Temple and Schur bounds for Cu₄ as a centred triangle

All 4 sites are Cu²⁺ (s = 1/2). H = Σ J Sᵢ·Sⱼ over 6 bonds (model values, cm⁻¹):
J = 44 on 1–3
J = 40 on 1–2, 1–4
J = 12 on 2–3
J = 10 on 2–4, 3–4
Bound E(S), the lowest energy of total spin S, and find the ground state's spin.

Bounds are rounded outwards (lower ones down, upper ones up), and the squared elements w and the terms of Schur's sum are rounded up. Errors and differences come from the printed numbers.

With S(…) summing spins, H is H₀ = 12 S₂·S₃ + 10 S(2,3)·S₄ + 40 S₁·S(2,3,4) plus V = 4 S₁·S₃. If S(2,3) and S(2,3,4) have spins a and b, H₀ has Kambe's levels ε = a(a+1) − 15 b(b+1) + 20 S(S+1) − 27.75. Also 4 S₁·S₃ ≥ −4×(1/2)×(1/2 + 1) = −3.

By Weyl, a sector's nth level is at least its nth ε − 3; ρ is this bound for n = 2. Its first Kambe state has ⟨H⟩ = η ≥ E, where each bond of V adds J × projection factors × the dot product of the groups it joins. V's squared elements w to other states follow from 6j symbols, and only nonzero ones are listed. Temple gives E ≥ η − Σw/(ρ − η) if η < ρ. The Schur complement gives E ≥ L if L < ρ and Σ w/(ε − 3 − L) ≤ η − L.

S = 1, 3 multiplets: (a, b) = (1, 3/2) at ε = −42, (0, 1/2) at 1, (1, 1/2) at 3.
  η = −42 + 4×(1/3)×(−5/4) = −131/3, between −43.666667 and −43.666666, and ρ = −2.
  To (0, 1/2) at 1: w = 4²×1/6 < 2.6667
  To (1, 1/2) at 3: w = 4²×1/18 < 0.88889
  Temple: E ≥ −43.666667 − 3.55559/41.666666 ≥ −43.7521.
  Schur: L = −43.7509 works, as 2.6667/41.7509 + 0.88889/43.7509 ≤ 0.063872 + 0.020318 = 0.08419 ≤ 0.084233.

S = 0, 2 multiplets: (a, b) = (0, 1/2) at ε = −39, (1, 1/2) at −37.
  η = −39 + 0 = −39, and ρ = −40.
  To (1, 1/2) at −37: w = 4²×3/16 = 3
  Temple fails, as η ≥ ρ.
  Schur: L = −41.3028 works, as 3/1.3028 ≤ 2.30274 ≤ 2.3028.

Diagonalization certifies −43.74587 ≤ E(1) ≤ −43.74586. Errors from that upper end, relative to η − E ≈ −43.666666 + 43.74586 = 0.079194, with Schur and Ritz keeping the lowest Kambe states exactly:
  Weyl: ≥ −45 (1584%)
  Temple: ≥ −43.7521 (7.9%)
  1 state: ≥ −43.7509 (6.4%), ≤ −43.666666 (100%)
  2 states: ≥ −43.7476 (2.2%), ≤ −43.7262 (25%)
With the true second level, about 0.952, in place of ρ, Temple's formula would give −43.666666 − 3.55559/44.618666 ≈ −43.74635, an error of 0.62%.

For other spins Weyl gives E(2) ≥ 35 from (1, 3/2). So S = 1 is lowest, by between −41.3028 + 43.74586 = 2.44306 and −39 + 43.74587 = 4.74587 cm⁻¹.